Temple and Lehmann bounds for the Deutsch potential in the s wave

In the continuum in three dimensions, H = −½∇² + V(r) in atomic units, with V(r) = −(1 − e^(−0.25r))/r. Bound the lowest level E with ℓ = 0, using N-term polynomials in r times r e^(−0.25r) or in r² times r e^(−0.02r²) as reduced radial functions. Errors are relative to the binding energy.

Bounds are rounded outwards (lower ones down, upper ones up), and Temple's parameter ρ is rounded down. Errors and the gap come from the printed numbers.

Temple's bound, E ≥ ⟨H⟩ − σ²/(ρ − ⟨H⟩) with σ² = ⟨H²⟩ − ⟨H⟩², follows from (H − E)(H − ρ) ≥ 0. It needs a ρ above ⟨H⟩ and no higher than the rest of this sector's spectrum. Interval arithmetic shows V ≥ −0.05037 − 0.00058968/sinh²(0.12r) − 0.14529888 sech²(0.12r). That Pöschl–Teller potential, a constant plus ½[α²s(s − 1)/sinh²(αr) − α²b(b + 1) sech²(αr)] with α = 0.12, s = 0.91 and b = 4.02, adds ½[−α²(b − s − 2n)²] to that constant for n nodes. It therefore has its second level at −0.05037 + ½[−(0.12·1.11)²] ≈ −0.05924, so take ρ = −0.06. For reference, node counting gives −0.11052413 < E < −0.11052412. The tables give the N-term Ritz upper bound, that state's variance and Temple bound, and Lehmann's lower bound. Brackets give errors from the middle of the node count's interval.

For u = r e^(−0.25r), Hu/u = −0.75/r − 0.03125 + e^(−0.25r)/r. ⟨1/r⟩ = 1/4 = 0.25 and ⟨e^(−0.25r)/r⟩ = 1/9 ≈ 0.111111, so ⟨H⟩ ≈ −0.107639. The square is 0.5625/r² + 0.046875/r + 0.0009765625 − 1.5e^(−0.25r)/r² − 0.0625e^(−0.25r)/r + e^(−0.5r)/r², so ⟨H²⟩ ≈ 0.07031250 + 0.01171875 + 0.00097656 − 0.12500000 − 0.00694444 + 0.06250000 ≈ 0.013563 and σ² ≈ 0.001977. Temple subtracts 0.001977/0.04764 ≈ 0.04150.
With u normalized and ru added, the matrices of 1, H and H² are S ≈ [[1, 6], [6, 48]], H ≈ [[−0.107639, −0.641204], [−0.641204, −4.31481]] and G ≈ [[0.0135634, 0.0619936], [0.0619936, 0.454282]]. From the unrounded entries, Ritz's equation is λ² + 0.148920λ + 0.00444164 ≈ 0. Lehmann's bound, the best Temple bound in the span, is the root below ρ of det(G − ρH − λ(H − ρS)), here λ² − 0.585134λ − 0.0778753 ≈ 0.
N | Ritz | its σ² | its Temple bound | Lehmann
1 | −0.1076 (2.6%) | 0.00198 | −0.150 (36%) | −0.150 (36%)
2 | −0.1076 (2.6%) | 0.00220 | −0.154 (39%) | −0.1118 (1.2%)
3 | −0.10962 (0.82%) | 0.000466 | −0.1191 (7.8%) | −0.11117 (0.58%)
4 | −0.11042 (0.094%) | 0.0000199 | −0.11082 (0.27%) | −0.11068 (0.14%)
6 | −0.1105142 (0.0090%) | 0.0000309 | −0.11113 (0.55%) | −0.110617 (0.084%)
8 | −0.1105223 (0.0017%) | 3.75×10⁻⁶ | −0.110597 (0.066%) | −0.1105327 (0.0078%)
At N = 8 (40 ms), the Ritz state's innermost 1% of probability carries 85% of σ², and its outermost 1% carries 3%. The node count's ρ = −0.0558 would take Lehmann's bound to −0.1105316 (0.0068%).

For u = r e^(−0.02r²), Hu/u = −1/r + 0.06 − 0.0008r² + e^(−0.25r)/r. ⟨1/r⟩ = 0.4/√π ≈ 0.22567583, ⟨r²⟩ = 75/2 = 37.5 and ⟨e^(−0.25r)/r⟩ ≈ 0.086472363, so ⟨H⟩ ≈ −0.10920347. The square is 1/r² − 0.12/r + 0.0036 + 0.0016r − 0.000096r² + 0.00000064r⁴ − 2e^(−0.25r)/r² + 0.12e^(−0.25r)/r − 0.0016r e^(−0.25r) + e^(−0.5r)/r², so ⟨H²⟩ ≈ 0.0800000000 − 0.0270811000 + 0.0036000000 + 0.0090270333 − 0.0036000000 + 0.0015000000 − 0.0890902209 + 0.0103766836 − 0.0020259558 + 0.0294258333 ≈ 0.0121322735 and σ² ≈ 0.000206876. Temple subtracts 0.000206876/0.0492035 ≈ 0.004204.
Adding r²u gives S ≈ [[1, 37.5], [37.5, 2343.75]], H ≈ [[−0.109203, −4.00067], [−4.00067, −188.44]] and G ≈ [[0.0121323, 0.44135], [0.44135, 18.4041]]. From the unrounded entries, Ritz's equation is λ² + 0.153958λ + 0.00487780 ≈ 0. Lehmann's is λ² + 0.124704λ + 0.00129182 ≈ 0.
N | Ritz | its σ² | its Temple bound | Lehmann
1 | −0.1092 (1.2%) | 0.000207 | −0.1135 (2.7%) | −0.1135 (2.7%)
2 | −0.10935 (1.1%) | 0.000195 | −0.1134 (2.6%) | −0.1134 (2.6%)
3 | −0.11031 (0.19%) | 0.0000687 | −0.1117 (1.1%) | −0.11146 (0.85%)
4 | −0.11038 (0.13%) | 0.0000509 | −0.11140 (0.79%) | −0.11132 (0.72%)
6 | −0.110490 (0.031%) | 0.00001967 | −0.11088 (0.32%) | −0.11086 (0.30%)
8 | −0.110512 (0.011%) | 9.61×10⁻⁶ | −0.11071 (0.17%) | −0.11070 (0.16%)
At N = 8 (1.1 s), the Ritz state's innermost 1% of probability carries 35% of σ², and its outermost 1% carries 7%.

With ρ = −0.06, the tables give at best −0.1105327 ≤ E ≤ −0.1105223, a gap of 0.0094%.